Raising a lower bound with batches of operators: 3 electrons in 7 orbitals of BeN at 2.10 Å

BeN, with its nuclei 2.10 Å apart along z. We keep 3 electrons in 7 localized ROHF/cc-pVDZ orbitals of the doublet, and freeze the other 8. Filled in the mean field: 1 = σ(Be–N). Half filled: 2 = py(N). Empty: 3 = px(Be), 4 = σ*(Be–N), 5 = outer σ(Be–N), 6 = outer πy(Be–N), 7 = outer σ′(Be–N). Outer orbitals lie beyond the valence shells.

Let a_p and b_p remove an up and a down electron from orbital p, and E_pq = a_p†a_q + b_p†b_q. Then H = Σ h_pq E_pq + ½ Σ (pq|rs) (E_pq E_rs − δ_qr E_ps) is defined by these rounded integrals, with h_pq = h_qp and (pq|rs) = (qp|rs) = (rs|pq). Any others are set to zero. That can drop small repulsion integrals, apart from their mean field, which we add to h. With that and the rounding, this H is only a model of the active space. Energies are in millihartree.
h11 = −1021, h22 = −1088, h33 = −751, h44 = −987, h55 = −257, h66 = −118, h77 = −259, h14 = 142, h15 = 95, h17 = 7, h26 = 53, h45 = −11, h47 = 16, h57 = −152
(11|11) = 353, (11|22) = 308, (11|33) = 333, (11|44) = 337, (11|55) = 264, (11|66) = 295, (11|77) = 259, (22|22) = 673, (22|33) = 240, (22|44) = 576, (22|55) = 263, (22|66) = 525, (22|77) = 388, (33|33) = 359, (33|44) = 267, (33|55) = 254, (33|66) = 244, (33|77) = 224, (44|44) = 612, (44|55) = 279, (44|66) = 467, (44|77) = 389, (55|55) = 236, (55|66) = 250, (55|77) = 231, (66|66) = 448, (66|77) = 340, (77|77) = 311
(12|12) = 10, (13|13) = 58, (14|14) = 87, (15|15) = 31, (16|16) = 10, (17|17) = 19, (24|24) = 30, (25|25) = 6, (26|26) = 117, (27|27) = 12, (34|34) = 18, (35|35) = 12, (37|37) = 6, (45|45) = 27, (46|46) = 13, (47|47) = 59, (56|56) = 7, (57|57) = 50, (67|67) = 23
(11|15) = −60, (11|17) = −25, (11|26) = −27, (11|47) = −42, (11|57) = 11, (22|14) = −149, (22|15) = −35, (22|17) = 17, (22|26) = −164, (22|45) = 47, (22|47) = −112, (22|57) = −94, (33|14) = 38, (33|15) = −54, (33|17) = −21, (33|26) = −13, (33|45) = −9, (33|47) = −25, (33|57) = 27, (44|14) = −151, (44|15) = −49, (44|17) = 16, (44|26) = −144, (44|45) = 54, (44|47) = −127, (44|57) = −91, (55|14) = −7, (55|15) = −32, (55|17) = −8, (55|26) = −28, (55|47) = −27, (55|57) = −12, (66|14) = −96, (66|15) = −34, (66|17) = 9, (66|26) = −109, (66|45) = 32, (66|47) = −81, (66|57) = −64, (77|14) = −71, (77|15) = −24, (77|26) = −61, (77|45) = 15, (77|47) = −55, (77|57) = −56
(12|24) = −14, (13|34) = 29, (14|15) = −6, (14|17) = −16, (14|26) = 56, (14|45) = −29, (14|47) = 42, (14|57) = 52, (15|17) = 9, (15|26) = 14, (15|47) = 20, (15|57) = −6, (17|26) = −20, (17|45) = 15, (17|47) = −13, (17|57) = −10, (24|46) = −13, (24|56) = −7, (24|67) = 12, (26|45) = −34, (26|47) = 62, (26|57) = 37, (27|46) = 8, (35|37) = 6, (45|47) = −31, (45|57) = −9, (47|57) = 22, (56|67) = −8

E₀ is the lowest energy of this finite-basis H for 3 electrons with total spin 1/2. ⟨H⟩ is linear in the moments γ_pq = ⟨E_pq⟩ and Γ(pq|rs) = ⟨E_pq E_rs⟩ − δ_qr γ_ps, the spin-free one- and two-electron reduced density matrices (RDMs). As H is real, we can take the state to be real, with γ_pq = γ_qp and Γ(pq|rs) = Γ(rs|pq) = Γ(qp|sr). Minimizing ⟨H⟩ over all values of the moments that meet a chosen set of necessary conditions is a semidefinite program, and gives a lower bound (the variational 2-RDM method, or bootstrap).

Our operators are the excitations E_pq, the triplet excitations M_pq = √6 b_p†a_q, the singlet pairs S_pq = b_q a_p + b_p a_q, the triplet pairs T_pq = √6 a_q a_p, the hole pairs S† and T†, and c_p = √2 a_p and c†. The square roots only clear fractions. Averaging a state over all directions of its spin leaves γ and Γ unchanged, so we always do so, for trial states too. Then γ and Γ determine the averages of our operators' products.

The N-representability conditions that we impose are:
- Sum rules, two for the number of electrons and one for the total spin: Σ γ_pp = 3, Σ_r Γ(pq|rr) = 2γ_pq and Σ Γ(pq|qp) = 0.
- Box bounds: 0 ≤ γ_pp ≤ 2, 0 ≤ Γ(pp|qq) ≤ 4, and any other γ is within ±1 and Γ within ±2.
- ⟨A†A⟩ ≥ 0 for each single operator A above.
- The square O†O has ⟨O†O⟩ ≥ 0 for every real combination O of the operators in a chosen basis, so that their moment matrix ⟨A†B⟩ is positive semidefinite. It has a block for each type of operator, and the constant 1 counts as type E. Complete blocks give the P (S, T), Q (S†, T†) and G (E, M) conditions.

This H is small enough to diagonalize, so we do that first. To make a trial state, we take the main kets of the exact lowest state, and optimize and round their amplitudes. This trial state, which we don't normalize, gives an upper bound. In its kets, pq creates the singlet pair a_p†b_q† + a_q†b_p†, pp creates a_p†b_p†, and a lone p creates a_p†.
ψ = 200|11 2⟩ − 24|44 2⟩ − 23|33 2⟩ + 13|12 4⟩ − 9|14 6⟩ − 5|55 2⟩ − 4|14 2⟩ − 4|44 6⟩ + 3|11 6⟩ + 3|45 2⟩ − 2|15 6⟩ + 2|17 6⟩ − 2|57 2⟩ − 2|77 2⟩
Its energy is U ≈ −2196.568, and its correlation energy, counted from its first ket, is 26. The orbitals hold 1.93, 1.00, 0.03, 0.04, 0.00, 0.00 and 0.00 electrons. By the gap we mean U minus the lower bound, and by a gain or loss a rise or fall of the lower bound. We also solve with complete blocks beforehand, and use that bound and E₀ to judge our progress and decide when to stop.

We start from 49 operators, and add 37 by a quick search that, after each solve, takes the candidate with the highest estimated gain per operator. That gives this basis:
Complete blocks: S†, T†
Block E: 1, E14, E15, E17, E22, E24, E26, E33, E41, E44, E45, E47, E54, E56, E57, E66, E67, E74, E75, E76, E77
Block M: M35, M37
Block S: S22, S26, S66
Block T: T15, T17, T45, T47, T57
Block c: all but c3
The bound is then −2515.

For a large molecule, one solve for each operator is too slow, so here we add batches of up to 9. A candidate is an operator or small group that would give its block a negative eigenvalue at the minimizer, and its square is that of the lowest eigenvector. In each round we shortlist up to 80 candidates, by cheap estimates that use ψ. Choices are made before rounding, and ties or very near ties are broken arbitrarily. Gains, losses and computed bounds follow from the rounded gaps, so a very small gain or loss shows as zero. Moments, matrix entries, weights and other diagnostics are each rounded from unrounded values, so they can disagree in the last digits, or show as zero when small. Numbers are computed in floating point unless they are called proved. Proved bounds are rounded outwards, and the windows between them come from the printed numbers, as do percentages. By the minimizer we mean the optimal moments, taken near their analytic centre if they aren't unique.

If a square averages to −v at the minimizer, forcing it up to zero should raise the bound by about kv²/2, where k is its stiffness. A new operator often gains more than that, since it allows other squares too. One extra solve gives the stiffness of every square: 1/k = gᵀ(∇²Φ)⁻¹g, where g is the gradient of that average with respect to the independent moments, and Φ = −μ Σ log det is the interior-point solver's barrier, summed over the blocks and scalar inequalities, at the central path's point with μ = gap/200.

Candidates can overlap, if they push the minimizer the same way. With C_ij = g_iᵀ(∇²Φ)⁻¹g_j, the overlap of two is C_ij/√(C_ii C_jj), and a batch's joint estimate is the maximum of w·v − wᵀCw/2 over weights w ≥ 0. We fill batches in several ways: by violation per operator, by estimate per operator, by whatever adds most to the joint estimate per operator, and by estimate within each of the two most promising blocks, if that gives a full batch that is new. To offset the factors √6, we divide the violations in blocks M, T and T† by 3 before comparing them. We then solve again for each batch and keep the best. The gains of single candidates and pairs are shown only for comparison, and the pairs are mostly those with the lowest and highest overlaps.

The dual solution is a certificate: it writes ⟨H⟩ as the bound plus nonnegative terms, such as weighted squares. A term's slack is its value in ψ, so the slacks add up to the gap and show where the bound, or ψ, falls short. In a tight certificate, an operator's square can therefore have a large weight only if the operator nearly annihilates ψ. A certificate's split into squares isn't unique, so squares that we quote in different places can come from different splits.

Round 1. The gap is 318.
Terms with most slack, taking at most one from each block: the square of S44† + 0.99 S11† − 0.57 S26† + 0.54 S33† + … with weight 12 has 65; the square of T12† + 0.37 T67† + 0.25 T56† − 0.14 T25† + … with weight 27 has 37; the square of E44 + 0.93 E22 − 0.72 E14 − 1.25 + … with weight 111 has 18.
The off-diagonal moments that lower the minimizer's energy most, relative to ψ, are γ14 = −0.36 (−0.09 in ψ; coefficient 284 in ⟨H⟩, counting every term with this moment), Γ(14|44) = 0.21 (0.01 in ψ; coefficient −302 in ⟨H⟩) and Γ(13|34) = −0.88 (0.00 in ψ; coefficient 58 in ⟨H⟩).
The candidates in any of the batches:
add | lowest eigenvector of the enlarged matrix | eigenvalue −v | eigenvector's square in ψ | k | kv²/2 | gain
E11 | 0.6 E15 − 0.4 E11 − 0.3 E33 + 0.3 + … | −0.27 | 0.071 | 390 | 14 | 14
E25 | 0.7 E25 − 0.5 E67 − 0.5 E24 + 0.04 E56 + … | −1.4 | 0.01 | 6.2 | 6 | 9
E42 | 0.8 E56 − 0.6 E42 − 0.2 E24 − 0.09 E76 + … | −1.1 | 0.37 | 43 | 26 | 17
E42, E46 | 0.6 E46 + 0.6 E56 − 0.5 E42 − 0.2 E24 + … | −2.7 | 0.22 | 15 | 55 | 60
E46 | 0.7 E46 + 0.6 E56 + 0.3 E76 − 0.3 E24 + … | −1.7 | <0.01 | 12 | 17 | 18
E51 | 0.7 E26 + 0.5 E51 + 0.4 E15 + 0.2 E54 + … | −0.93 | 0.50 | 58 | 25 | 24
E55 | 0.7 E55 + 0.7 E15 − 0.2 E57 + 0.1 E74 + … | −0.54 | 0.006 | 140 | 20 | 14
E62 | 0.6 E62 − 0.6 E17 + 0.5 E15 − 0.06 E66 + … | −1.4 | 0.37 | 96 | 94 | 52
E64, E65 | 0.6 E65 − 0.5 E24 + 0.5 E64 + 0.2 E56 + … | −2.4 | 0.02 | 12 | 35 | 36
E65 | 0.7 E65 − 0.6 E24 + 0.4 E56 − 0.09 E67 + … | −1.4 | 0.01 | 13 | 13 | 18
E71 | 0.8 E26 − 0.5 E71 − 0.2 E74 − 0.07 E15 + … | −0.76 | 0.49 | 65 | 19 | 24
M26, M44 | 0.7 M26 + 0.7 M44 | −2.4 | 0.04 | 23 | 66 | 27
S14 | 0.7 S14 + 0.7 S66 − 0.3 S26 + 0.1 S22 | −1.0 | 0.01 | 22 | 11 | 14
S25, S46 | 0.7 S25 − 0.7 S46 | −1.4 | <0.01 | 48 | 47 | 16
S33 | 0.7 S33 − 0.7 S66 + 0.2 S26 − 0.08 S22 | −2.5 | 0.02 | 3.6 | 11 | 6
S44 | 0.7 S44 + 0.6 S66 − 0.4 S26 + 0.2 S22 | −2.3 | 0.03 | 16 | 42 | 26
S45 | 0.7 S45 − 0.7 S22 + 0.2 S26 − 0.2 S66 | −0.44 | <0.001 | 8.9 | 1 | 1
S47 | 0.7 S47 + 0.7 S26 + 0.2 S66 − 0.03 S22 | −1.3 | 0 | 32 | 27 | 14
S55 | 0.7 S55 + 0.7 S66 − 0.05 S22 + 0.05 S26 | −1.6 | <0.01 | 1.3 | 2 | 1
S77 | 0.7 S77 + 0.7 S22 + 0.05 S66 + 0.03 S26 | −1.4 | <0.01 | 4.9 | 5 | 3
T12, T67 | 0.8 T67 + 0.5 T12 | −1.3 | 0.80 | 25 | 21 | 22
T14 | 0.7 T14 − 0.5 T17 − 0.3 T15 + 0.3 T45 + … | −0.88 | 0.006 | 50 | 19 | 17
Some pairs of them:
one | other | overlap | gain from both
E42 | S25, S46 | 0.89 | 18
E65 | S55 | 0.88 | 18
S33 | S55 | −0.57 | 15
The batches:
filled by | candidates | sum of estimates | joint estimate | gain
most violated | S33; S44; E46; S55; E65; E25; E62; S77; S47 | 217 | 233 | 153
highest estimates | E62; S44; M26, M44; E42, E46; S47; E51; E55 | 329 | 256 | 160
best joint estimate | E62; S44; M26, M44; E42; T14; E55; T12, T67 | 288 | 331 | 150
block E only | E62; E42, E46; E51; E55; E71; E64, E65; E11 | 262 | 155 | 150
block S only | S44; S47; S25, S46; S33; S14; S77; S55; S45 | 146 | 133 | 101
We keep E42, E46, E51, E55, E62, M26, M44, S44 and S47.

Round 2. The gap is 158.4.
Slack in each block or other part of the certificate, leaving out any that rounds to zero: single operators 1, E 36, M 1, S† 116, T† 3, c 1.
Terms with most slack: the square of S11† + 0.83 S14† + 0.55 S33† + 0.32 S44† + … with weight 28 has 38; the square of E44 − 0.81 E14 + 0.75 E22 − 1.19 + … with weight 113 has 24.
Off the diagonal, the energy is lowered most by γ14 = −0.36 (−0.09 in ψ; coefficient 284 in ⟨H⟩), Γ(13|34) = −0.99 (0.00 in ψ; coefficient 58 in ⟨H⟩) and Γ(14|44) = 0.15 (0.01 in ψ; coefficient −302 in ⟨H⟩).
The candidates in any of the batches:
add | eigenvector | −v | in ψ | k | kv²/2 | gain
E13, E43 | 0.7 E43 + 0.7 E13 | −1.0 | 0.03 | 120 | 60 | 34.1
E65 | 0.7 E56 + 0.7 E65 − 0.04 E24 + 0.03 E46 + … | −1.9 | <0.01 | 12 | 22 | 11.3
E72 | 0.8 E46 + 0.6 E72 − 0.2 E67 − 0.07 E42 + … | −0.90 | 0.34 | 46 | 19 | 17.8
M34, M43 | 0.7 M43 − 0.7 M34 + 0.08 M35 + … | −3.1 | 0.18 | 3.3 | 16 | 6.9
M45 | 0.7 M45 + 0.7 M26 − 0.2 M44 | −0.23 | 0.008 | 37 | 1.0 | 1.3
M53 | 0.7 M53 − 0.6 M35 − 0.3 M37 | −2.2 | 0.06 | 3.1 | 7.5 | 4.4
M56, M65 | 0.7 M56 − 0.7 M65 | −5.7 | 0.01 | 1.3 | 21 | 9.4
M71 | M26 − 0.2 M71 + 0.1 M44 | −0.30 | 0.33 | 50 | 2.3 | 5.7
M73 | 0.7 M35 − 0.7 M73 − 0.1 M37 | −1.0 | 0.04 | 4.3 | 2.2 | 1.4
M74 | 0.8 M26 − 0.7 M74 + … | −2.1 | 0.07 | 33 | 73 | 19.5
S11 | 0.8 S47 − 0.5 S44 − 0.3 S66 − 0.2 S11 + … | −0.076 | 0.092 | 83 | 0.2 | 0.7
S14 | 0.6 S44 − 0.5 S14 − 0.4 S66 − 0.3 S47 + … | −0.19 | 0.007 | 44 | 0.8 | 3.1
S15 | 0.7 S15 + 0.7 S66 − 0.1 S44 + 0.08 S47 + … | −0.34 | 0.001 | 5.5 | 0.3 | 1.0
S17 | 0.7 S17 + 0.5 S22 − 0.4 S26 − 0.2 S44 + … | −0.17 | 0.004 | 8.2 | 0.1 | 1.2
S24, S67 | 0.7 S24 + 0.7 S67 | −1.2 | 0.01 | 210 | 151 | 19.8
S33 | 0.7 S33 + 0.5 S44 − 0.4 S66 + 0.1 S47 + … | −3.0 | 0.08 | 10 | 45 | 12.3
S55 | 0.7 S55 + 0.7 S66 − 0.04 S26 + … | −3.8 | <0.01 | 3.0 | 22 | 10.3
S77 | 0.7 S77 + 0.6 S22 − 0.4 S26 + 0.08 S44 + … | −1.1 | <0.01 | 1.9 | 1.1 | 3.7
T14 | 0.7 T14 − 0.6 T17 − 0.3 T15 + 0.2 T47 + … | −0.32 | 0.006 | 63 | 3.2 | 8.0
Some pairs of them:
one | other | overlap | gain from both
E65 | M56, M65 | 1.00 | 11.3
E65 | S15 | −0.14 | 12.0
M56, M65 | S33 | −0.46 | 20.6
M56, M65 | S55 | 0.99 | 10.3
The batches:
filled by | candidates | sum of estimates | joint estimate | gain
most violated | S55; S33; E65; S77; M56, M65; E72; M53; M74 | 210.6 | 200 | 54.1
highest estimates | S24, S67; M74; S33; E13, E43; E65; S55; E72 | 392 | 352 | 78.4
best joint estimate | S24, S67; S33; E65; E13, E43; T14; M73; M45 | 284.4 | 362 | 80.7
block S only | S24, S67; S33; S55; S77; S14; S15; S11; S17 | 220.5 | 298 | 80.9
block M only | M74; M56, M65; M34, M43; M53; M71; M73; M45 | 123.0 | 126 | 41.3
We keep S11, S14, S15, S17, S24, S33, S55, S67 and S77. To see why S33 and S11 go together, note that S33|33 2⟩ = S11|11 2⟩. These kets have amplitudes −23 and 200 in ψ, so they cancel in S33 + 0.12 S11. Its square averages to 0.00011 in ψ, against 0.051 for S33 alone. The new certificate has S11 in the square of S33 + 0.53 S55 + 0.47 S44 + 0.28 S11 + …, with weight 27, and its cross terms with S11 supply 31 of the coefficient 58 of Γ(13|13) in ⟨H⟩.

Round 3. The gap is 77.5.
Slack by part: single operators 1, E 25, M 2, S 2, S† 47, c 1.
The candidates in any of the batches:
add | eigenvector | −v | in ψ | k | kv²/2 | gain
E25 | 0.7 E25 + 0.7 E46 − 0.1 E24 − 0.04 E56 + … | −0.16 | 0.003 | 0.84 | <0.1 | 0.0
E35, E73 | 0.7 E35 + 0.7 E73 | −1.4 | 0.02 | 69 | 68 | 13.2
E37, E53 | 0.7 E37 + 0.7 E53 | −1.3 | 0.02 | 69 | 58 | 13.1
E64 | 0.7 E56 + 0.7 E64 − 0.05 E42 − 0.04 E67 + … | −0.86 | 0.023 | 0.84 | 0.3 | 0.1
E65 | 0.7 E65 + 0.7 E46 − 0.07 E24 − 0.03 E42 + … | −1.0 | <0.01 | 0.83 | 0.4 | 1.0
M22 | M26 − 0.1 M22 + 0.1 M44 | −0.030 | 0.035 | 1200 | 0.5 | 1.9
M43 | 0.8 M35 − 0.5 M37 − 0.2 M43 | −0.0034 | 0.0039 | 7.3 | <0.1 | 0.0
M45 | 0.7 M45 + 0.7 M26 − 0.1 M44 | −0.20 | 0.008 | 63 | 1.3 | 1.2
M46, M65 | 0.7 M65 − 0.7 M46 | −2.9 | 0.01 | 0.091 | 0.4 | 0.1
M47 | 0.8 M47 − 0.5 M44 − 0.4 M26 | −0.16 | 0.019 | 91 | 1.2 | 3.5
M53 | 0.7 M37 − 0.7 M53 + … | −4.0 | 0.04 | 7.7 | 62 | 13.5
M56, M64 | 0.7 M56 − 0.7 M64 | −2.6 | 0.06 | 0.092 | 0.3 | 0.1
M73 | 0.7 M35 − 0.7 M73 + … | −4.1 | 0.05 | 7.7 | 65 | 13.4
S12 | S24 − 0.07 S12 | −0.0042 | 0.012 | 960 | <0.1 | 0.1
S45 | 0.7 S45 + 0.7 S66 + 0.07 S22 + 0.06 S26 + … | −1.9 | <0.01 | 0.21 | 0.4 | 0.5
S46 | 0.7 S46 − 0.6 S24 + 0.3 S67 | −0.040 | 0.0066 | 540 | 0.4 | 1.3
S57 | 0.7 S57 + 0.7 S33 − 0.03 S44 + … | −2.7 | 0.02 | 18 | 66 | 15.6
T13, T34 | 0.7 T13 + 0.7 T34 | −0.85 | 0 | 65 | 23 | 21.1
T14 | 0.7 T14 − 0.6 T17 − 0.2 T15 + 0.2 T47 + … | −0.23 | 0.006 | 83 | 2.2 | 7.4
Some pairs of them:
one | other | overlap | gain from both
E64 | M56, M64 | 1.00 | 0.1
E65 | M46, M65 | 1.00 | 1.0
M43 | S57 | −0.20 | 15.6
M43 | T13, T34 | 0.00 | 21.1
The batches:
filled by | candidates | sum of estimates | joint estimate | gain
most violated | S57; S45; M73; M53; E65; E64; E35, E73; E25 | 262.1 | 67 | 17.4
highest estimates | S57; M73; M53; E35, E73; E37, E53; T13, T34 | 342 | 80 | 33.8
best joint estimate | S57; T13, T34; T14; M43; E65; S46; M45; S12 | 93.3 | 88 | 42.9
block M only | M73; M53; M45; M47; M22; M46, M65; M56, M64 | 130.7 | 66 | 19.7
We keep E65, M43, M45, S12, S46, S57, T13, T14 and T34. Since E65 takes an electron from the nearly empty outer σ(Be–N), it nearly annihilates ψ, and its square averages to only 0.0019 there. The new certificate has E65 in the square of E67 + 0.73 E76 − 0.51 E65 + 0.26 E24 + …, with weight 5.6, and its cross terms with E65 supply −4.2 of the coefficient −16 of Γ(56|76) in ⟨H⟩.

Round 4. The gap is 34.6.
The candidates in any of the batches:
add | eigenvector | −v | in ψ | k | kv²/2 | gain
E12 | 0.8 E12 + 0.3 E46 − 0.3 E65 − 0.2 E42 + … | −0.088 | 0.027 | 1.4 | <0.1 | 1.4
E25 | 0.7 E25 + 0.7 E46 + 0.09 E42 + … | −0.81 | 0.011 | 0.37 | 0.1 | 0.0
E52, E64 | 0.8 E64 + 0.6 E52 + 0.3 E24 − 0.1 E56 + … | −0.37 | 0.34 | 0.48 | <0.1 | 0.0
E71 | 0.7 E17 − 0.6 E26 + 0.3 E15 + 0.06 E71 + … | −0.0048 | 0.0071 | 6800 | 0.1 | 0.6
M11 | 0.7 M11 + 0.7 M44 + 0.1 M26 − 0.06 M45 | −0.17 | 0.025 | 38 | 0.5 | 1.5
M13 | 0.7 M13 − 0.7 M43 + 0.04 M35 + … | −0.39 | 0.075 | 120 | 9.1 | 7.3
M14, M33 | 0.7 M14 − 0.7 M33 + 0.2 M44 − 0.05 M26 + … | −0.88 | 0.039 | 7.5 | 2.9 | 18.4
M22 | M26 − 0.06 M22 − 0.05 M45 | −0.0083 | 0.017 | 1300 | <0.1 | 0.5
M24, M56 | 0.8 M56 − 0.6 M24 | −1.3 | 0.04 | 0.091 | 0.1 | 0.0
M41 | M26 + 0.1 M44 + 0.08 M45 + 0.06 M41 | −0.011 | 0.035 | 1100 | 0.1 | 0.3
M47 | 0.7 M26 − 0.7 M47 + 0.2 M45 + 0.07 M44 | −0.041 | 0.0095 | 200 | 0.2 | 0.2
S45 | 0.7 S45 + 0.6 S26 + 0.3 S22 − 0.05 S14 + … | −0.91 | <0.001 | 0.50 | 0.2 | 0.8
T26 | 0.7 T26 − 0.7 T45 − 0.07 T15 + 0.03 T47 + … | −0.82 | <0.001 | 0.34 | 0.1 | 0.1
Some pairs of them:
one | other | overlap | gain from both
E12 | M11 | −0.40 | 2.4
E25 | M24, M56 | 1.00 | 0.0
M11 | M13 | 0.04 | 9.6
M24, M56 | T26 | 0.99 | 0.1
The batches:
filled by | candidates | sum of estimates | joint estimate | gain
most violated | S45; E25; T26; M24, M56; E52, E64; M14, M33 | 3.4 | 3.1 | 18.9
highest estimates | M13; M14, M33; M11; S45; M47; E25; T26; E71 | 13.2 | 11 | 19.7
best joint estimate | M13; M14, M33; M11; M47; M41; S45; E71; E12 | 13.1 | 11 | 23.2
block M only | M13; M14, M33; M11; M47; M41; M22; M24, M56 | 12.9 | 11 | 21.3
We keep E12, E71, M11, M13, M14, M33, M41, M47 and S45.

Round 5. The gap is 11.39.
Slack by part: single operators 0.8, E 6.1, M 2.2, S 1.9, S† 0.3, T 0.1.
The candidates in any of the batches:
add | eigenvector | −v | in ψ | k | kv²/2 | gain
E16 | 0.7 E16 + 0.6 E46 + 0.2 E12 − 0.1 E42 + … | −0.071 | 0.0053 | 0.48 | <0.01 | 0.68
E25 | 0.7 E25 + 0.5 E46 − 0.5 E65 − 0.06 E24 + … | −0.019 | 0.0017 | 0.20 | <0.01 | 0.14
E27 | 0.7 E27 − 0.5 E67 − 0.4 E46 + 0.06 E56 + … | −0.017 | 0.0010 | 0.15 | <0.01 | 0.05
E64 | 0.6 E12 + 0.6 E46 − 0.3 E76 − 0.1 E64 + … | −0.0010 | 0.012 | 45 | <0.01 | 0.00
M12, M46 | 0.8 M46 + 0.7 M12 | −0.020 | 0.027 | 720 | 0.14 | 0.41
M22 | 0.6 M14 − 0.6 M33 − 0.4 M26 + 0.08 M22 + … | −0.015 | 0.010 | 1200 | 0.14 | 0.54
M31 | 0.6 M35 − 0.6 M43 + 0.5 M13 − 0.07 M31 + … | −0.0056 | 0.019 | 72 | <0.01 | 0.00
M34 | 0.8 M43 + 0.5 M34 − 0.3 M35 − 0.2 M13 + … | −0.022 | 0.024 | 290 | 0.07 | 0.19
M53 | 0.9 M35 − 0.4 M37 − 0.2 M43 + 0.08 M53 + … | −0.00094 | 0.0038 | 1400 | <0.01 | 0.00
M66 | 0.7 M66 − 0.6 M14 + 0.3 M33 − 0.1 M44 + … | −0.083 | 0.013 | 0.18 | <0.01 | 0.03
M71 | M26 − 0.08 M47 + 0.06 M45 − 0.009 M71 + … | −0.00049 | 0.016 | 26000 | <0.01 | 0.02
M74 | 0.7 M26 + 0.6 M47 − 0.2 M45 + 0.04 M74 + … | −0.00045 | 0.0082 | 15000 | <0.01 | 0.02
S16 | 0.7 S16 + 0.7 S46 − 0.2 S24 + … | −0.066 | 0.0013 | 0.47 | <0.01 | 1.40
S27 | 0.7 S27 − 0.7 S67 − 0.2 S24 + … | −0.014 | 0.0004 | 0.090 | <0.01 | 0.00
T12, T46 | T46 + 0.08 T12 | −0.019 | 0.0055 | 4700 | 0.85 | 0.77
T16, T46 | 0.7 T46 − 0.7 T16 | −0.061 | 0.0063 | 0.43 | <0.01 | 0.00
T26 | 0.7 T26 − 0.5 T45 + 0.4 T47 − 0.2 T15 + … | −0.047 | <0.0001 | 120 | 0.13 | 0.35
Some pairs of them:
one | other | overlap | gain from both
M31 | M53 | −0.70 | 0.03
M66 | M71 | 0.00 | 0.05
M66 | S16 | 1.00 | 1.43
M66 | T16, T46 | 1.00 | 0.03
The batches:
filled by | candidates | sum of estimates | joint estimate | gain
most violated | E16; S16; M66; E25; E27; T26; S27; T16, T46 | 0.13 | 0.14 | 2.11
highest estimates | T12, T46; M22; T26; M12, M46; M34; M71; M74 | 1.33 | 1.2 | 2.38
best joint estimate | T12, T46; M22; M34; T26; M71; E64; M12, M46 | 1.33 | 1.3 | 2.37
block M only | M22; M12, M46; M34; M71; M74; M31; M53; M66 | 0.35 | 0.34 | 1.61
We keep M12, M22, M34, M46, M71, M74, T12, T26 and T46.

Round 6. The gap is 9.01.
Terms with most slack: the square of E22 − 0.9 E14 − 0.88 E26 − 1.11 + … with weight 145 has 2.7; the square of S33 + 0.56 S66 + 0.54 S44 + 0.43 S55 + … with weight 38 has 1.0.
Off the diagonal, the energy is lowered most by γ14 = −0.116 (−0.088 in ψ; coefficient 284 in ⟨H⟩), Γ(14|14) = −0.30 (−0.23 in ψ; coefficient 87 in ⟨H⟩), Γ(14|44) = 0.033 (0.014 in ψ; coefficient −302 in ⟨H⟩) and Γ(13|13) = −0.27 (−0.22 in ψ; coefficient 58 in ⟨H⟩).
The candidates in any of the batches:
add | eigenvector | −v | in ψ | k | kv²/2 | gain
E16 | 0.7 E16 − 0.7 E46 + 0.04 E56 − 0.03 E42 + … | −0.16 | 0.002 | 0.38 | <0.01 | 0.03
E27 | 0.7 E27 − 0.7 E67 − 0.1 E24 + 0.04 E65 + … | −0.057 | 0.0008 | 0.072 | <0.01 | 0.02
E64 | 0.7 E46 + 0.5 E67 + 0.4 E12 − 0.1 E64 + … | −0.0011 | 0.0042 | 17000 | 0.01 | 0.03
E72 | 0.9 E12 − 0.3 E76 + 0.2 E72 − 0.2 E42 + … | −0.065 | 0.081 | 2.1 | <0.01 | 0.01
M16 | 0.7 M46 + 0.7 M16 + 0.06 M12 | −0.15 | 0.007 | 0.39 | <0.01 | 0.00
M17 | 0.9 M17 − 0.3 M14 − 0.2 M22 − 0.1 M45 + … | −0.11 | 0.081 | 2.6 | 0.02 | 0.30
M24 | 0.9 M46 + 0.4 M12 + 0.07 M24 | −0.0013 | 0.0089 | 12000 | 0.01 | 0.04
M31 | 0.7 M43 − 0.6 M13 + 0.3 M34 + 0.1 M31 + … | −0.035 | 0.014 | 460 | 0.28 | 0.33
M42 | 0.9 M46 + 0.4 M12 − 0.03 M42 | −0.0027 | 0.0070 | 21000 | 0.08 | 0.18
M53 | 0.7 M35 − 0.6 M43 − 0.3 M34 + 0.1 M53 + … | −0.0024 | 0.011 | 310 | <0.01 | 0.00
M56 | 0.9 M46 + 0.4 M12 − 0.2 M56 | −0.0011 | 0.0089 | 4300 | <0.01 | 0.02
M64 | 0.9 M46 + 0.4 M12 + 0.08 M64 | −0.0018 | 0.0089 | 9900 | 0.02 | 0.05
M66 | 0.7 M66 + 0.7 M14 + 0.08 M44 − 0.08 M11 + … | −0.27 | 0.013 | 0.12 | <0.01 | 0.02
M72 | 0.9 M46 + 0.5 M12 − 0.04 M72 | −0.0045 | 0.018 | 730 | 0.01 | 0.01
S16 | 0.7 S16 − 0.7 S46 − 0.06 S24 − 0.03 S12 + … | −0.17 | <0.001 | 0.39 | 0.01 | 1.04
S25 | 0.7 S25 − 0.7 S24 + 0.06 S12 + … | −0.046 | 0.0089 | 22 | 0.02 | 0.02
S27 | 0.8 S27 − 0.4 S67 − 0.3 S24 + 0.2 S12 + … | −0.10 | 0.037 | 0.13 | <0.01 | 0.04
T16 | 0.7 T16 + 0.7 T46 + … | −0.16 | 0.007 | 0.38 | <0.01 | 0.04
T24 | T46 + 0.2 T24 + 0.04 T12 | −0.0015 | 0.00018 | 11000 | 0.01 | 0.05
T27 | 0.9 T27 + 0.4 T46 + 0.1 T12 | −0.028 | 0.020 | 39 | 0.02 | 0.01
T67 | 0.9 T67 + 0.5 T46 + 0.05 T12 | −0.0034 | 0.0016 | 2400 | 0.01 | 0.11
Some pairs of them:
one | other | overlap | gain from both
M16 | S16 | 1.00 | 1.04
M56 | T67 | −0.43 | 0.13
M66 | S16 | 1.00 | 1.04
T16 | T27 | 0.00 | 0.07
The batches:
filled by | candidates | sum of estimates | joint estimate | gain
most violated | S16; E16; S27; M66; E72; E27; T16; M16; S25 | 0.03 | 0.03 | 1.38
highest estimates | M31; M42; S25; M64; T27; M17; T67; T24; M24 | 0.47 | 0.41 | 1.38
best joint estimate | M31; M42; M53; S25; T67; T24; E64; S16; T27 | 0.44 | 0.46 | 2.04
block M only | M31; M42; M64; M17; M24; M72; M16; M66; M56 | 0.42 | 0.37 | 0.94
We keep E64, M31, M42, M53, S16, S25, T24, T27 and T67. Since E64 takes an electron from the nearly empty σ*(Be–N), it nearly annihilates ψ, and its square averages to only 0.042 there. The new certificate has E64 in the square of E46 + 0.46 E12 + 0.2 E67 − 0.06 E64 + …, with weight 98.

Round 7. The gap is 6.97.
Slack by part: single operators 0.7, E 3.7, M 1.0, S 1.1, S† 0.1, T 0.4.
The candidates in any of the batches:
add | eigenvector | −v | in ψ | k | kv²/2 | gain
E16 | 0.7 E16 + 0.6 E56 + 0.4 E46 + 0.1 E12 + … | −0.0055 | 0.0025 | 0.45 | <0.01 | 0.05
E21 | 0.9 E46 + 0.4 E12 + 0.3 E67 + 0.013 E21 + … | −0.00015 | 0.0036 | 160000 | <0.01 | 0.02
E25 | 0.8 E25 − 0.6 E65 + 0.2 E67 + 0.1 E64 + … | −0.0087 | 0.0020 | 0.058 | <0.01 | 0.00
E27 | 0.6 E67 + 0.5 E46 + 0.5 E27 − 0.4 E65 + … | −0.00052 | 0.0015 | 20000 | <0.01 | 0.01
E34, E43 | 0.8 E43 − 0.5 E34 | −0.024 | 0.0068 | 1200 | 0.35 | 0.36
E52 | 0.9 E46 + 0.4 E12 − 0.1 E56 + 0.02 E52 + … | −0.00028 | 0.0036 | 47 | <0.01 | 0.00
E61 | 0.8 E67 − 0.5 E65 − 0.08 E64 − 0.013 E61 + … | −0.00027 | 0.00060 | 1600 | <0.01 | 0.00
E72 | 0.8 E46 + 0.5 E12 + 0.2 E76 − 0.021 E72 + … | −0.00031 | 0.0050 | 57000 | <0.01 | 0.02
M16 | 0.8 M46 + 0.6 M16 + 0.3 M12 − 0.04 M42 | −0.0026 | 0.0048 | 4900 | 0.02 | 0.07
M17 | 0.7 M17 + 0.6 M33 − 0.3 M14 − 0.2 M44 + … | −0.044 | 0.0030 | 12 | 0.01 | 0.19
M56 | 0.9 M46 + 0.3 M12 − 0.3 M56 + … | −0.0011 | 0.0068 | 5500 | <0.01 | 0.02
M66 | 0.8 M47 − 0.5 M45 + 0.2 M66 − 0.09 M44 + … | −0.00041 | 0.0027 | 24000 | <0.01 | 0.01
M73 | 0.6 M43 − 0.5 M35 − 0.4 M37 − 0.1 M73 + … | −0.0017 | 0.0060 | 2600 | <0.01 | 0.02
S13, S34 | 0.7 S13 + 0.7 S34 | −0.017 | 0 | 1200 | 0.17 | 0.52
S13, S37 | 0.7 S13 − 0.7 S37 | −0.023 | 0 | 33 | 0.01 | 0.01
S27 | 0.7 S27 − 0.5 S25 + 0.4 S16 − 0.1 S24 + … | −0.0074 | 0.00048 | 0.16 | <0.01 | 0.17
S56 | 0.7 S56 + 0.4 S24 − 0.4 S25 + 0.4 S16 + … | −0.016 | 0.0053 | 0.081 | <0.01 | 0.03
T16 | 0.8 T16 + 0.5 T24 − 0.3 T46 + 0.2 T27 + … | −0.015 | 0.0033 | 2300 | 0.26 | 0.92
T35 | 0.7 T35 + 0.7 T13 − 0.1 T34 | −0.0033 | 0 | 51 | <0.01 | 0.01
T37 | 0.7 T37 − 0.7 T13 + … | −0.032 | 0 | 32 | 0.02 | 0.07
Some pairs of them:
one | other | overlap | gain from both
E27 | M56 | −0.01 | 0.04
M17 | S13, S37 | 1.00 | 0.23
M17 | T35 | −0.29 | 0.19
M17 | T37 | 0.98 | 0.21
The batches:
filled by | candidates | sum of estimates | joint estimate | gain
most violated | S56; M17; E34, E43; S13, S37; T37; E25; S27 | 0.39 | 0.37 | 0.69
highest estimates | T16; E34, E43; S13, S34; T37; M16; M17; M73 | 0.83 | 0.68 | 2.17
best joint estimate | T16; E34, E43; S13, S34; T37; T35; M66; M56 | 0.80 | 0.70 | 2.15
block E only | E34, E43; E72; E27; E21; E61; E16; E25; E52 | 0.35 | 0.36 | 0.43
We keep E34, E43, M16, M17, M73, S13, S34, T16 and T37.

Round 8. The gap is 4.80.
Off the diagonal, the energy is lowered most by γ14 = −0.105 (−0.088 in ψ; coefficient 284 in ⟨H⟩), Γ(14|14) = −0.28 (−0.23 in ψ; coefficient 87 in ⟨H⟩) and Γ(14|44) = 0.028 (0.014 in ψ; coefficient −302 in ⟨H⟩).
The candidates in any of the batches:
add | eigenvector | −v | in ψ | k | kv²/2 | gain
E13, E31 | 0.7 E43 − 0.5 E13 − 0.5 E34 − 0.09 E31 | −0.0083 | 0.0038 | 2800 | 0.10 | 0.18
E16 | 0.7 E16 + 0.6 E56 − 0.3 E12 − 0.06 E65 + … | −0.0068 | 0.0035 | 0.29 | <0.01 | 0.02
E21 | 0.7 E46 + 0.6 E12 + 0.3 E67 + 0.004 E21 + … | −0.000015 | 0.0072 | 97000 | <0.01 | 0.00
E25 | 0.8 E25 − 0.5 E65 + 0.2 E67 + 0.1 E64 + … | −0.0067 | 0.0021 | 0.043 | <0.01 | 0.00
E27 | 0.7 E67 + 0.4 E27 − 0.4 E65 + 0.4 E46 + … | −0.00030 | 0.0022 | 28000 | <0.01 | 0.01
E35 | 0.7 E43 + 0.6 E35 − 0.4 E34 | −0.0026 | 0.0043 | 4200 | 0.01 | 0.03
E35, E53 | 0.7 E43 + 0.6 E35 − 0.4 E34 − 0.2 E53 | −0.0045 | 0.0030 | 2100 | 0.02 | 0.04
E37 | 0.8 E43 − 0.6 E34 + 0.2 E37 | −0.000057 | 0.0067 | 14000 | <0.01 | 0.00
E53 | 0.8 E43 − 0.6 E34 − 0.1 E53 | −0.00089 | 0.0065 | 10000 | <0.01 | 0.02
E61 | 0.8 E67 − 0.6 E65 − 0.1 E12 − 0.012 E61 + … | −0.00023 | 0.00094 | 1200 | <0.01 | 0.00
E72 | 0.7 E46 + 0.7 E12 − 0.1 E76 − 0.009 E72 + … | −0.000067 | 0.0087 | 94000 | <0.01 | 0.00
M15 | 0.8 M15 − 0.4 M17 + 0.3 M11 − 0.2 M33 + … | −0.012 | 0.0043 | 37 | <0.01 | 0.31
M24 | 0.9 M16 + 0.4 M46 + 0.1 M12 + 0.08 M24 + … | −0.00018 | 0.0031 | 5800 | <0.01 | 0.00
M51 | 0.7 M17 − 0.7 M14 − 0.2 M44 − 0.025 M51 + … | −0.0034 | 0.0035 | 5300 | 0.03 | 0.14
M54 | 0.6 M26 − 0.5 M45 + 0.4 M14 − 0.2 M54 + … | −0.0073 | 0.014 | 0.24 | <0.01 | 0.05
M55 | 0.7 M55 + 0.6 M26 + 0.4 M11 − 0.2 M45 + … | −0.015 | 0.0067 | 0.014 | <0.01 | 0.07
M56 | 0.8 M16 − 0.5 M56 + 0.2 M46 + 0.08 M12 + … | −0.0062 | 0.0060 | 0.32 | <0.01 | 0.00
M62 | 0.8 M17 + 0.4 M45 − 0.4 M47 − 0.013 M62 + … | −0.00049 | 0.0027 | 91 | <0.01 | 0.01
M66 | 0.6 M45 − 0.5 M26 − 0.4 M47 − 0.2 M66 + … | −0.00059 | 0.010 | 2900 | <0.01 | 0.01
M75 | 0.6 M26 + 0.4 M11 − 0.4 M75 − 0.3 M14 + … | −0.00086 | 0.0062 | 19 | <0.01 | 0.00
M77 | 0.6 M47 − 0.4 M11 − 0.4 M14 − 0.2 M77 + … | −0.00012 | 0.0089 | 2100 | <0.01 | 0.00
S27 | 0.7 S27 − 0.6 S25 − 0.2 S24 + 0.2 S16 + … | −0.0043 | 0.00017 | 0.082 | <0.01 | 0.09
S35 | 0.7 S35 + 0.7 S13 + 0.1 S34 | −0.0069 | 0 | 24 | <0.01 | 0.00
S37 | 0.7 S37 + 0.7 S13 + 0.2 S34 | −0.0026 | 0 | 3400 | 0.01 | 0.04
S56 | 0.8 S56 + 0.4 S16 − 0.4 S25 + 0.4 S24 + … | −0.014 | 0.0044 | 0.059 | <0.01 | 0.03
T35 | 0.7 T35 − 0.5 T37 + 0.4 T13 − 0.08 T34 | −0.0047 | 0 | 54 | <0.01 | 0.05
T56 | 0.9 T56 + 0.3 T24 − 0.3 T16 + 0.2 T67 + … | −0.014 | 0.0074 | 0.11 | <0.01 | 0.04
Some pairs of them:
one | other | overlap | gain from both
E16 | M56 | 1.00 | 0.02
E21 | S27 | 0.00 | 0.09
E37 | S37 | −0.16 | 0.04
M75 | S27 | 1.00 | 0.10
The batches:
filled by | candidates | sum of estimates | joint estimate | gain
most violated | S56; S35; E16; E25; M55; T56; S27; E13, E31 | 0.10 | 0.10 | 0.94
highest estimates | E13, E31; M51; E35; S37; E53; M15; E27; T35 | 0.15 | 0.15 | 0.78
best joint estimate | E13, E31; M51; S37; E35, E53; M15; E72; E27 | 0.16 | 0.16 | 0.73
block E only | E13, E31; E35; E53; E27; E72; E61; E37; E21 | 0.11 | 0.11 | 0.24
block M only | M51; M15; M66; M24; M77; M62; M75; M54; M56 | 0.03 | 0.03 | 0.55
We keep E13, E16, E25, E31, M55, S27, S35, S56 and T56. Note that E13|33 2⟩ = E31|11 2⟩. These kets have amplitudes −23 and 200 in ψ, so they cancel in E13 + 0.12 E31. Its square averages to 0.00028 in ψ, against 0.025 for E13 alone. The new certificate has E31 in the square of E43 − 0.69 E34 − 0.49 E13 − 0.11 E31, with weight 16.

With 72 operators added, the bound is −2200.43 and the gap is 3.86. We stop here to keep the program small.

To judge what completing one block would gain, we can add up kv²/2 over the negative eigenvectors that it would have at the last minimizer:
block | lowest eigenvalue | Σ kv²/2 | gain
E | −0.0013 | 0.01 | 0.06
M | −0.0095 | 0.10 | 0.32
S | −0.0032 | 0.01 | 0.03
T | −0.0070 | 0.12 | 0.36
Completing every block, which gives all of P, Q and G, would leave a gap of 3.20. Adding the T1 and T2 conditions as well, ⟨O†O + OO†⟩ ≥ 0 for every cubic O, would leave 0.517.

The sum-of-squares certificate for the conditions that we chose, rounded to rational numbers and verified in exact arithmetic, proves E₀ ≥ −2200.44. These are some of its main squares:
weight | operator | slack
384 | E26 − 0.48 E22 + 0.47 E14 + 0.53 + … | 0.63
98 | T16 + 0.43 T24 − 0.27 T27 − 0.06 T12 | 0.14
59 | S33 + 0.21 S44 + 0.18 S14 + 0.18 S11 + … | 0.20
38 | E46 + 0.81 E12 − 0.16 E42 − 0.13 E76 + … | 0.50
23 | S11† + 0.14 S44† + 0.13 S33† + 0.12 S14† + … | 0.26
13 | M14 − 0.46 M45 − 0.4 M26 + 0.35 M17 + … | 0.11
Note that E22|11 2⟩ = |11 2⟩. So this ket of ψ is annihilated by E22 − 1. Its square averages to 0.005 in ψ, against 1.0 for E22 alone.

With the trial state, we have proved −2200.44 ≤ E₀ ≤ −2196.56, a window of 3.88, or 15% of ψ's correlation energy. Our earlier diagonalization gave E₀ ≈ −2196.96, so the lower bound is off by 3.48 and the upper by 0.40.